Effective mass along ∇x from the ground state's density, in a hexagonal lattice with plane group p6mm

In the infinite continuum, H = −∇² + (∇²√ρ)/√ρ has ground state √ρ, where

ρ = 1 − 0.08 C₁ + 0.08 C₂ − 0.1 C₃
C₁ = cos x + cos y + cos(x − y)
C₂ = cos(2x − y) + cos(x − 2y) + cos(x + y)
C₃ = cos(3x − 2y) + cos(3x − y) + cos(2x − 3y) + cos(2x + y) + cos(x − 3y) + cos(x + 2y)

The coordinates are the phases of the reciprocal basis vectors, in which ∇² = ∂x² + ∂x∂y + ∂y². For small k along ∇x the lowest band is φ|k|². Bound φ = m/m*, which is also a mean-field condensate's superfluid fraction at this density.

Bounds are rounded outwards (lower ones down, upper ones up). Percentages come from the printed numbers.

For periodic u, the state √ρ exp(iκ(x + u)) has energy κ²J, where J = ⟨ρ|∇(x + u)|²⟩ is a mean over the cell. The best u is exact to order κ², so φ = min J. Subdividing the cell proves 0.39 ≤ ρ ≤ 1.67, so φ ≥ 0.39. By Cauchy–Schwarz, any conserved current also gives a lower bound. A uniform one gives φ ≥ 1/⟨1/ρ⟩ ≥ 0.95. At fixed x, ρ averages to 1 − 0.08 cos x, so the best u(x) gives the harmonic mean of that, φ ≤ 0.997.

Any u has a residual r = ∇·ρ∇(x + u), and correcting it would lower J by exactly ⟨r (−∇·ρ∇)⁻¹ r⟩. Replacing ρ there by its extremes puts the minimum between J − R/0.39 and J − R/1.67, where R = ⟨r (−∇²)⁻¹ r⟩. These 26 waves are needed, with −∇²f = tf:

wave | t | mean square
f₁ = sin x | 1 | 1/2
f₂ = sin y + sin(x − y) | 1 | 1
f₃ = sin(2x − y) + sin(x + y) | 3 | 1
f₄ = sin(3x − y) + sin(2x + y) | 7 | 1
f₅ = sin(3x − 2y) + sin(x + 2y) | 7 | 1
f₆ = sin(2x − 3y) − sin(x − 3y) | 7 | 1
f₇ = sin 2x | 4 | 1/2
f₈ = sin 2y + sin(2x − 2y) | 4 | 1
f₉ = sin 3x | 9 | 1/2
f₁₀ = sin 3y + sin(3x − 3y) | 9 | 1
f₁₁ = sin(4x − 2y) + sin(2x + 2y) | 12 | 1
f₁₂ = sin(4x − y) + sin(3x + y) | 13 | 1
f₁₃ = sin(4x − 3y) + sin(x + 3y) | 13 | 1
f₁₄ = sin(3x − 4y) − sin(x − 4y) | 13 | 1
f₁₅ = sin 4x | 16 | 1/2
f₁₆ = sin 4y + sin(4x − 4y) | 16 | 1
f₁₇ = sin(5x − 2y) + sin(3x + 2y) | 19 | 1
f₁₈ = sin(5x − 3y) + sin(2x + 3y) | 19 | 1
f₁₉ = sin(5x − y) + sin(4x + y) | 21 | 1
f₂₀ = sin(5x − 4y) + sin(x + 4y) | 21 | 1
f₂₁ = sin(4x − 5y) − sin(x − 5y) | 21 | 1
f₂₂ = sin 5x | 25 | 1/2
f₂₃ = sin 5y + sin(5x − 5y) | 25 | 1
f₂₄ = sin(6x − 3y) + sin(3x + 3y) | 27 | 1
f₂₅ = sin(6x − 2y) + sin(4x + 2y) | 28 | 1
f₂₆ = sin(6x − 4y) + sin(2x + 4y) | 28 | 1

∇x·∇C₁ = −f₁ − 0.5 f₂, ∇x·∇C₂ = −1.5 f₃ and ∇x·∇C₃ = −2.5 f₄ − 2 f₅ − 0.5 f₆. So u = 0 has r = 0.08 f₁ + 0.04 f₂ − 0.12 f₃ + 0.25 f₄ + 0.2 f₅ + 0.05 f₆ and R = 0.08²×(1/2)/1 + 0.04²×1/1 + 0.12²×1/3 + 0.25²×1/7 + 0.2²×1/7 + 0.05²×1/7 ≈ 0.02460, giving 0.936 ≤ φ ≤ 0.986, which gains nothing from below. Next vary u in f₁, f₃, f₄ and f₅.

−∇·(C₁∇f₁) = (1/4) f₂ + (3/4) f₃ + f₇
−∇·(C₂∇f₁) = (1/4) f₂ + (5/4) f₄ + (1/2) f₈
−∇·(C₃∇f₁) = (3/4) f₃ + (1/4) f₆ + (1/2) f₈ + (3/4) f₁₀ + (3/2) f₁₁ + (7/4) f₁₂
−∇·(C₁∇f₃) = (3/2) f₁ + (3/4) f₂ + (9/4) f₄ + (9/4) f₅ + 3 f₇ + (3/2) f₈
−∇·(C₂∇f₃) = (3/4) f₃ + (9/2) f₉ + (9/4) f₁₀ + 3 f₁₁
−∇·(C₃∇f₃) = (3/2) f₁ + (3/4) f₂ + (3/4) f₅ − (3/4) f₆ + (9/4) f₁₂ + (9/4) f₁₄ + 6 f₁₅ + 3 f₁₆ + (15/4) f₁₇ + (15/4) f₁₈
−∇·(C₁∇f₄) = (9/4) f₃ + (13/4) f₅ + 5 f₇ + (15/2) f₉ + (9/2) f₁₁ + (19/4) f₁₂
−∇·(C₂∇f₄) = (5/2) f₁ + (11/4) f₄ + 2 f₈ + (17/4) f₁₃ + 10 f₁₅ + (23/4) f₁₇
−∇·(C₃∇f₄) = (1/4) f₂ + (7/4) f₅ + (7/4) f₆ + 3 f₁₁ + 4 f₁₆ + (21/4) f₁₉ + (21/4) f₂₀ + (25/2) f₂₂ + (27/4) f₂₄ + 7 f₂₅
−∇·(C₁∇f₅) = (9/4) f₃ + (13/4) f₄ + (5/2) f₈ + (15/4) f₁₀ + (9/2) f₁₁ + (19/4) f₁₃
−∇·(C₂∇f₅) = (5/4) f₂ + (11/4) f₆ + 4 f₇ + (17/4) f₁₂ + 5 f₁₆ + (23/4) f₁₈
−∇·(C₃∇f₅) = −(1/4) f₂ + (3/4) f₃ + (7/4) f₄ − (7/4) f₆ + 8 f₁₅ + (21/4) f₁₉ + (21/4) f₂₁ + (25/4) f₂₃ + (27/4) f₂₄ + 7 f₂₆

With coefficients c₁, c₃, c₄ and c₅, J = 1 − 0.08 c₁ + 0.24 c₃ − 0.5 c₄ − 0.4 c₅ + 0.5 c₁² − 0.27 c₁c₃ + 0.2 c₁c₄ + 3.06 c₃² − 0.36 c₃c₄ − 0.51 c₃c₅ + 7.22 c₄² − 0.87 c₄c₅ + 7 c₅². Near its minimum, u = 0.064 f₁ − 0.032 f₃ + 0.035 f₄ + 0.03 f₅ has J ≈ 0.97901 and
r = 0.00036 f₁ + 0.032805 f₂ + 0.00051 f₃ − 0.00181 f₄ − 0.002935 f₅ + 0.048275 f₆ + 0.00184 f₇ − 0.0028 f₈ + 0.03252 f₉ + 0.01956 f₁₀ + 0.05118 f₁₁ + 0.0071 f₁₂ − 0.0005 f₁₃ − 0.0072 f₁₄ − 0.0232 f₁₅ − 0.0076 f₁₆ − 0.0281 f₁₇ − 0.0258 f₁₈ + 0.034125 f₁₉ + 0.018375 f₂₀ + 0.01575 f₂₁ + 0.04375 f₂₂ + 0.01875 f₂₃ + 0.043875 f₂₄ + 0.0245 f₂₅ + 0.021 f₂₆.
Then R ≈ 0.00208 (its largest parts being 52% from f₂, 16% from f₆ and 10% from f₁₁), so 0.9736 ≤ φ ≤ 0.9778. The best u has the symmetry of ∇x·∇ρ, and all such waves up to a cutoff give:

symmetrized waves in u | J ≤ | φ ≥ | φ ≤ | width/(1 − φ) | time
8 with t ≤ 7 | 0.9777 | 0.9757 | 0.9772 | 6.5% | 0.8 ms
19 with t ≤ 19 | 0.97716 | 0.97656 | 0.97702 | 2.0% | 0.7 ms
42 with t ≤ 43 | 0.976881 | 0.976863 | 0.976877 | 0.061% | 0.9 ms
94 with t ≤ 100 | 0.97687246 | 0.97687221 | 0.97687241 | 0.00086% | 1 ms

So 1.02367513 ≤ m*/m ≤ 1.02367535. Second order in ρ − 1 gives 1 − 0.02460, which is provably too low, by about 6.4% of 1 − φ.

Changing the modulation gives:

ρ | second order | certified φ
1 − 0.04 C₁ + 0.04 C₂ − 0.05 C₃ | 0.9939 | [0.9941, 0.9942]
1 + 0.04 C₁ − 0.04 C₂ + 0.05 C₃ | 0.9939 | [0.9934, 0.9935]
1 + 0.08 C₂ − 0.1 C₃ | 0.9802 | [0.9797, 0.9798]
1 − 0.08 C₁ − 0.1 C₃ | 0.9802 | [0.9772, 0.9773]
1 − 0.08 C₁ + 0.08 C₂ | 0.9904 | [0.9909, 0.9910]